13 repelling beads joined by 15 springs

Classical beads a to m move in three dimensions. Each of the springs ab, bc, bi, cd, de, dm, ef, em, fg, gh, gi, ij, jk, jl, lm has the energy r²/2, and each of the 78 pairs of beads adds 1/r, r being their distance. Springs can cross. Enclose the lowest energy E₀.

Bounds are rounded outwards (lower ones down, upper ones up) after allowing for numerical error, which can move even a round value, the best c is rounded down, and energies in other dimensions are rounded up. Gaps come from the printed bounds.

For any w > 0, 1/r ≥ m(w) − wr²/2 with m = (3/2)w^(1/3), and equality at w = 1/r³. Giving each pair a weight w leaves Σ m(w) plus a quadratic form in the positions, with the matrix Ω = L − L(w), where L is the springs' graph Laplacian and L(w) that of the weights. So Ω ⪰ 0 proves E₀ ≥ Σ m(w).

Equal weights. The degrees are 1, 3, 2, 3, 3, 2, 3, 1, 3, 3, 1, 2, 3, and det(λ − L) = λ(λ² − 5λ + 2)²(λ² − 5λ + 5)²(λ⁴ − 10λ³ + 32λ² − 38λ + 13). Its lowest nonzero root, 0.4384, must cover the eigenvalue 13w of L(w), so w = 0.03372 (rounded down) and E₀ ≥ 37.79.

Paths. There are 15, 21, 27, 15 pairs at graph distances D = 1, 2, 3, 4. Try w = c/D³. By Cauchy–Schwarz a pair's r² is at most D times the sum of r² along a shortest path, so it loads each spring there by c/D², shared equally among such paths. The loads, divided by c, are
bi gi ij: 1 + 4/4 + 9/9 + 6/16 = 3.375
bc fg jl: 1 + 3/4 + 6/9 + 4/16 = 2.6667
cd ef lm: 1 + 3/4 + 6/9 + 2/16 = 2.5417
ab gh jk: 1 + 2/4 + 3/9 + 6/16 = 2.2083
de dm em: 1 + 2/4 + 3/9 + 2/16 = 1.9583
Loads up to 1 keep Ω ⪰ 0, so c ≈ 0.2963. The unrounded c gives m ≈ 1.0000, 0.5000, 0.3333, 0.2500 and E₀ ≥ 38.24. Testing Ω directly allows c = 0.4497, for 43.95.

Free weights. E is convex in the Gram matrix of the beads, so its minimum in 12 dimensions is easy to find, and its unrounded distances give the best w, here rounded down.
pairs | D | r | w | m
ab gh jk | 1 | 1.299 | 0.455 | 1.1537
bc fg jl | 1 | 1.435 | 0.338 | 1.0449
bi gi ij | 1 | 1.667 | 0.215 | 0.8986
cd ef lm | 1 | 1.446 | 0.33 | 1.0366
de dm em | 1 | 1.233 | 0.533 | 1.2162
ac fh kl | 2 | 2.361 | 0.0759 | 0.6351
ai hi ik | 2 | 2.765 | 0.0473 | 0.5425
bd eg jm | 2 | 2.620 | 0.0555 | 0.5722
bg bj gj | 2 | 2.846 | 0.0433 | 0.5267
ce cm df dl el fm | 2 | 2.410 | 0.0714 | 0.6223
ci fi il | 2 | 2.440 | 0.0688 | 0.6146
ad eh km | 3 | 3.750 | 0.0189 | 0.3996
ag aj bh bk gk hj | 3 | 3.892 | 0.0169 | 0.3849
be bm dg dj ej gm | 3 | 3.221 | 0.0299 | 0.4656
bf bl cg cj fj gl | 3 | 3.261 | 0.0288 | 0.4598
cf cl fl | 3 | 3.014 | 0.0365 | 0.4976
di ei im | 3 | 2.820 | 0.0446 | 0.5319
ae am dh dk ek hm | 4 | 4.460 | 0.0112 | 0.3356
af al ch ck fk hl | 4 | 4.453 | 0.0113 | 0.3366
ah ak hk | 4 | 4.730 | 0.00945 | 0.3171
Ω has the diagonal 0.305, 1.699, 0.891, 1.26, 1.26, 0.891, 1.699, 0.305, 1.873, 1.699, 0.305, 0.891, 1.26, and exact elimination finds only the positive pivots 0.305, 0.725, 0.490, 0.489, 0.993, 0.489, 0.781, 0.003, 0.191, 0.126, 0.02, 0.008. So E₀ ≥ 45.590. Weights of 14 digits (0.02 s) give 45.617807, and with the best of 150 descents in 3D,
45.617807 ≤ E₀ ≤ 45.617808.

Relative to the upper bound, the gap is 17% with equal weights, 16% with paths, 3.7% with the best c and under 0.0001% with free weights. The relaxed optimum spans 3 dimensions (numerically), with Σx² = 20.5, 20.5, 19.2 along its principal axes. The best energies found in 1D (66.3956) and in 2D (47.8192) obey the same bound.